Choosing moments to bound the energy of a seven-site cluster with 14 bonds in the attractive Hubbard model

The seven sites have one orbital each, and the 14 bonds are 1–2–…–7, 1–5, 1–7, 2–6, 3–6, 3–7, 4–6, 4–7 and 5–7. The Hamiltonian is H = −t Σ hᵢⱼ + Σ εᵢnᵢ + U Σ nᵢ↑nᵢ↓, where hᵢⱼ = Σσ (c†ᵢσ cⱼσ + h.c.) hops along a bond. Here t = 1 and U = −6, so energies are in units of t. The site energy εᵢ is 3 on sites 3 and 5, and 0 elsewhere.

E₀ is the lowest energy of this finite lattice model with seven electrons. Which of 10 families of constraints raise a lower bound on it most?

Bounds are rounded outwards (lower ones down, upper ones up), and in the table of candidates, shares between 1.5% and 2% are rounded down. Unless stated otherwise, gaps and percentages come from the printed numbers.

The one-electron levels are −3.534, −0.713, −0.170, 1.167, 1.689, 3.481 and 4.080, so seven free electrons leave an open shell, with one in the orbital at 1.167, at a total of −7.67. With the interaction, the best determinant found gives E₀ ≤ −22.1228, and a Lanczos vector of spin 1/2 over 1225 determinants gives E₀ ≤ −22.6911. Their difference, 0.5683, serves as the correlation energy.

A ground state chosen with total Sᶻ = ½ makes the matrix ⟨A†B⟩ positive semidefinite for A, B in any list of operators, and has ⟨A†(Σnᵢ − 7)⟩ = ⟨A†(Sᶻ − ½)⟩ = 0, so the least ⟨H⟩ under these conditions is a lower bound. The first list has 1, cᵢσ, nᵢ, nᵢ↑nᵢ↓, cᵢ↑cᵢ↓, the spins Sᵢ and their adjoints. Averaging over the symmetry (1↔2, 3↔5, 6↔7) leaves 159 unknown moments, and the bound is −25.6665, which up to rounding is the free value plus U for three pairs. No state has the optimal moments found. They make site 3 empty, single and double with probabilities p₀ = 0.9011, p₁ = 0.0004 and p₂ = 0.0985, for which Cauchy–Schwarz limits √(⟨h₂₃⟩² + ⟨h₃₄⟩² + ⟨h₃₆⟩² + ⟨h₃₇⟩²) to √(8p₁)(√p₀ + √p₂) = 0.07, yet they have √(0.574² + 0.561² + 0.824² + 0.235²) = 1.17.

At site 1 the equations of motion are
  [c₁↑, H] = −c₂↑ − c₅↑ − c₇↑ − 6n₁↓c₁↑,
  [n₁↓c₁↑, H] = −6n₁↓c₁↑ − (n₁↓c₂↑ − S⁻₁c₂↓ + c†₂↓c₁↑c₁↓) − (n₁↓c₅↑ − S⁻₁c₅↓ + c†₅↓c₁↑c₁↓) − (n₁↓c₇↑ − S⁻₁c₇↓ + c†₇↓c₁↑c₁↓).
They suggest some of these 10 candidates, each taken together with adjoints, spin-rotated images and i ↔ j:
- Hubbard operators: nᵢ↓cᵢ↑ on the 7 sites
- bond hops: c†ᵢσ cⱼσ′ on the 14 bonds
- bond pairs: cᵢσ cⱼσ′ on the 14 bonds
- charge-dressed electrons: nᵢcⱼ↑ on the 14 bonds
- pair-dressed holes: c†ⱼ↓cᵢ↑cᵢ↓ on the 14 bonds
- exchange operators: Sᵢ·Sⱼ on the 14 bonds
- distant spin dressings: Sᶻᵢcₖ↑ + S⁻ᵢcₖ↓ on the 7 pairs i, k two bonds apart
- distant pair dressings: c†ₖ↓cᵢ↑cᵢ↓ on the 7 pairs i, k two bonds apart
- two-site density matrices: ρ ⪰ 0 on the 14 bonds
- stationarity conditions: ⟨[H, A†B]⟩ = 0, true of any eigenstate, for A and B of the form cᵢ↑ or nᵢ↓cᵢ↑

Each round tries every candidate left. The table gives the share of the remaining gap that it closes, and the best is kept. A row ends when its family is kept. We stop after six rounds. Figures for sets whose bounds aren't printed use unrounded values.

candidate | round 1 | round 2 | round 3 | round 4 | round 5 | round 6
Hubbard operators | 71% | 27% | 25%
bond hops | 75%
bond pairs | 0% | 38%
charge-dressed electrons | 0% | 32% | 7% | 16% | 32%
pair-dressed holes | 0% | 18% | 22% | 37%
exchange operators | 0% | 0.2% | <0.1% | 3% | 1% | 0.4%
distant spin dressings | 4% | 1% | 1.6% | 5% | 8% | 12%
distant pair dressings | 0% | <0.1% | 1% | 13% | 12% | 24%
two-site density matrices | 43% | 14% | 6% | 8% | 3% | 5%
stationarity conditions | 0% | 1% | 3% | 14% | 8% | 6%

round | added | moments | largest block | seconds for the kept set | E₀ ≥ | gap/correlation energy
1 | bond hops | 817 | 39 | 1.0 | −23.4330 | 131%
2 | bond pairs | 925 | 39 | 1.4 | −23.1498 | 81%
3 | Hubbard operators | 963 | 39 | 1.6 | −23.0357 | 61%
4 | pair-dressed holes | 1381 | 39 | 2.1 | −22.9075 | 38%
5 | charge-dressed electrons | 2135 | 39 | 5.7 | −22.8393 | 26%
6 | distant pair dressings | 2560 | 43 | 11 | −22.8040 | 20%

The bond pairs work together with the bond hops: they raise the bound by under 0.001 in round 1, but by 0.2832 in round 2. Once the bond hops are in, the gain from Hubbard operators falls from 2.110 to 0.204. Leaving one family out of the final set multiplies its gap by 1.16 (bond hops), 1.06 (bond pairs), 2.7 (Hubbard operators), 2.1 (pair-dressed holes), 1.69 (charge-dressed electrons) and 1.31 (distant pair dressings).

Here are some uncertified moments of the optima found, beside the symmetry-averaged trial state's.

moment | round 1 | round 2 | round 6 | trial state
⟨n₁⟩ | 1.498 | 1.501 | 1.619 | 1.705
⟨n₃⟩ | 0.124 | 0.119 | 0.098 | 0.094
⟨n₄⟩ | 1.441 | 1.520 | 1.454 | 1.625
⟨n₆⟩ | 1.158 | 1.120 | 1.056 | 0.888
⟨n₁↑n₁↓⟩ | 0.652 | 0.647 | 0.711 | 0.768
⟨n₃↑n₃↓⟩ | 0.016 | 0.017 | 0.007 | 0.005
⟨n₄↑n₄↓⟩ | 0.617 | 0.653 | 0.591 | 0.651
⟨n₆↑n₆↓⟩ | 0.452 | 0.425 | 0.379 | 0.282
⟨h₁₂⟩ | 0.670 | 0.622 | 0.474 | 0.323
⟨h₁₅⟩ | 0.432 | 0.407 | 0.378 | 0.381
⟨h₁₇⟩ | 0.764 | 0.797 | 0.757 | 0.795
⟨h₃₄⟩ | 0.406 | 0.409 | 0.405 | 0.423
⟨h₃₆⟩ | 0.461 | 0.465 | 0.466 | 0.456

The mean occupations per one-electron orbital, each rounded on its own, are:

level | round 1 | round 2 | round 6 | trial state
−3.534 | 1.926 | 1.870 | 1.886 | 1.872
−0.713 | 1.886 | 1.944 | 1.904 | 1.946
−0.170 | 1.654 | 1.688 | 1.726 | 1.732
1.167 | 1.049 | 1.083 | 0.993 | 1.048
1.689 | 0.440 | 0.339 | 0.369 | 0.269
3.481 | 0.022 | 0.038 | 0.085 | 0.097
4.080 | 0.024 | 0.037 | 0.036 | 0.036

With the multipliers checked in interval arithmetic, the families kept give −22.8040 ≤ E₀ ≤ −22.6911. For other values of U, here is the bracket with the first list and Hubbard operators, and the share of it that one more family closes.

U | −8 | −2 | 1 | 2 | 4 | 8 | 16
E₀ ≤ | −28.297 | −12.236 | −5.595 | −3.683 | −0.469 | 2.735 | 4.366
E₀ ≥ | −29.294 | −12.494 | −5.664 | −3.933 | −1.408 | 1.126 | 3.119
bond hops | 33% | 58% | 54% | 45% | 18% | 11% | 16%
bond pairs | 0% | 0% | 0% | 0.1% | <0.1% | 0% | 0.2%
charge-dressed electrons | 44% | 61% | 56% | 41% | 20% | 12% | 10%
pair-dressed holes | 31% | 43% | 38% | 27% | 8% | 4% | 4%
exchange operators | 0% | 0% | 0% | 0% | 0% | 0% | 0%
distant spin dressings | 4% | 12% | 25% | 25% | 19% | 13% | 7%
distant pair dressings | 12% | 16% | 13% | 10% | 6% | 1% | 0.2%
two-site density matrices | 33% | 30% | 14% | 7% | 7% | 9% | 14%
stationarity conditions | 6% | 9% | 12% | 10% | 2% | 1% | 0.1%